Ground-space overlaps and the gap of a qutrit chain with a matrix-product ground state

On an infinite chain with the states |0⟩, |1⟩, |2⟩, Ω has amplitudes ⋯A(s₁)A(s₂)⋯, where
A(0) = [[1,0], [−1,−2]]
A(1) = [[1,−1], [1,1]]
A(2) = [[0,1], [2,1]]
In H = Σhᵢ, each h projects 2 adjacent sites on the kernel of their density matrix in Ω. Bound the bulk gap Δ.

All bounds are rounded outwards (lower ones down, upper ones up). Percentages come from the printed bounds.

The entries of A(s₁)A(s₂) give the 2-site states that occur in Ω:
(1,1): |00⟩ + |01⟩ + 2|10⟩ − 2|12⟩ − |20⟩ + |21⟩ + 2|22⟩
(1,2): −|01⟩ + |02⟩ + 2|10⟩ − 2|11⟩ − 2|20⟩ + |21⟩ + |22⟩
(2,1): |00⟩ − 3|01⟩ − 4|02⟩ + 2|11⟩ + 2|12⟩ + |20⟩ + 3|21⟩ + 2|22⟩
(2,2): 4|00⟩ − |01⟩ − 3|02⟩ − 2|10⟩ + 2|12⟩ − 2|20⟩ − |21⟩ + 3|22⟩
They span 4 of 9 dimensions. Products of length 2 span all 2×2 matrices and 3 sites have exactly 4 zero-energy states. So on any longer stretch those differ only by their end indices, and Ω is the infinite chain's only one.

Lower bounds. Let εₘ be the least nonzero level of m consecutive terms with open ends. Terms more than 1 apart commute, so their products are ≥ 0, and ‖h‖ ≤ 1. Squaring the block and adding its translates, as Knabe did, then gives Δ ≥ (mεₘ − 1)/(m − 1), which no length below makes positive. Gosset and Mozgunov's weights j(m + 1 − j) on the terms give (35/32)(ε₅ − 1/7) at m = 5. A semidefinite program also finds a γ for which H² − γH splits into positive m-term pieces and positive distant products, so Δ ≥ γ.
m | largest matrix | εₘ ≥ | Gosset–Mozgunov | unknowns in the program | γ | seconds
2 | 27 | 0.1366 | none | 15 | fails (≈ −0.33) | 0.02
3 | 81 | 0.1464 | none | 276 | 0.148 | 0.1
4 | 243 | 0.1494 | none | 3003 | 0.16199 | 9
5 | 729 | 0.1514 | 0.00934 | – | not run | 0.4

The transfer map E(X) = ΣA(s)XA(s)ᵀ is [[2,−1,−1,2], [0,−1,1,0], [0,1,−1,0], [6,5,5,6]] on X₁₁,X₁₂,X₂₁,X₂₂. From (x + 2)x²(x − 8) = 0 its top eigenvalue is λ = 8, with left eigenvector L = [[2,1], [1,2]] and right R = diag(1, 3). The next in modulus is −2, so the correlation length is 0.721.

Inner products of n-site ground states are entries of Eⁿ:
E²: [[16,8,8,16], [0,2,−2,0], [0,−2,2,0], [48,24,24,48]]
E³: [[128,64,64,128], [0,−4,4,0], [0,4,−4,0], [384,192,192,384]]
E⁴: [[1024,512,512,1024], [0,8,−8,0], [0,−8,8,0], [3072,1536,1536,3072]]
E⁵: [[8192,4096,4096,8192], [0,−16,16,0], [0,16,−16,0], [24576,12288,12288,24576]]
They fix δ = ‖G_XY G_YZ − G_XYZ‖, where G projects on the zero-energy states of adjacent stretches X, Y, Z. Following Fannes, Nachtergaele and Werner, cover the chain by blocks XY of m terms, s = |X| = |Z| sites apart. Each is at least εₘ(1 − G), and those projectors add up to an operator with gap at least 1 − 2δ. Averaging over the s placements gives Δ ≥ (s/m)εₘ(1 − 2δ):
2+1+2 sites: δ ≤ 0.61, no bound
2+2+2 sites: δ ≤ 0.0831, Δ ≥ (2/3)·0.1464·0.8338 ≥ 0.0813
3+2+3 sites: δ ≤ 0.0834, Δ ≥ (3/4)·0.1494·0.8332 ≥ 0.0933
3+3+3 sites: δ ≤ 0.0209, Δ ≥ (3/5)·0.1514·0.9582 ≥ 0.0870
Nachtergaele's martingale method instead sorts an excitation by the leftmost site Z at which it leaves the ground space. If YZ has n sites and m terms, X is infinite and δ√n < 1, then Δ ≥ εₘ(1 − δ√n)²/m:
∞+2+1 sites: δ ≤ 0.0808, δ√3 ≤ 0.14, Δ ≥ 0.1366·0.86²/2 ≥ 0.0505
∞+3+1 sites: δ ≤ 0.0202, δ√4 ≤ 0.041, Δ ≥ 0.1464·0.959²/3 ≥ 0.0448
∞+4+1 sites: δ ≤ 0.00505, δ√5 ≤ 0.012, Δ ≥ 0.1494·0.988²/4 ≥ 0.0364
∞+5+1 sites: δ ≤ 0.00127, δ√6 ≤ 0.004, Δ ≥ 0.1514·0.996²/5 ≥ 0.0300

One site has density matrix [[13,−3,−10], [−3,6,3], [−10,3,13]]/32. A single mode Σₓe^(ikx)(Oₓ − ⟨O⟩)Ω is orthogonal to Ω, so Δ is at most its energy f/S, where f and S are the Fourier sums over all x of ⟨O₀†HOₓ⟩ and of the connected Cₓ = ⟨O₀†Oₓ⟩. Leaving out each O that repeats a bound:
O | ⟨O⟩ | C₀, C₁, C₂ | f | k | S | Δ ≤
|0⟩⟨0| | 13/32 | 247/1024, 35/1024, −3/512 | 765/2288 + (69/572) cos k | 2π/3 | 109/512 | 1.29
|0⟩⟨1| | −3/32 | 183/1024, −13/1024, −5/512 | 227/1144 − (5/572) cos k | 2π/3 | 0.2033 | 0.998
|0⟩⟨2| | −5/16 | 79/256, −9/256, 3/128 | 765/2288 − (19/572) cos k | π | 335/768 | 0.843
|1⟩⟨0| | −3/32 | 407/1024, −13/1024, −5/512 | 713/2288 + (1/88) cos k | 2π/3 | 0.422 | 0.725
|1⟩⟨1| | 3/16 | 39/256, 7/256, 1/128 | 183/1144 − (3/286) cos k | 0 | 57/256 | 96/143
Optimizing a plane wave of one tensor that replaces the A's on 1, 2, 3, 4, 5 sites (8, 24, 72, 216, 648 parameters, 2 s) gives Δ ≤ 0.219, 0.1636, 0.16262, 0.16258, 0.16257 at k = π.

So 0.16199 ≤ Δ ≤ 0.16257, a width of 0.36% of the upper bound. Overlapping blocks reach 57% of the upper bound, and the martingale method 31%.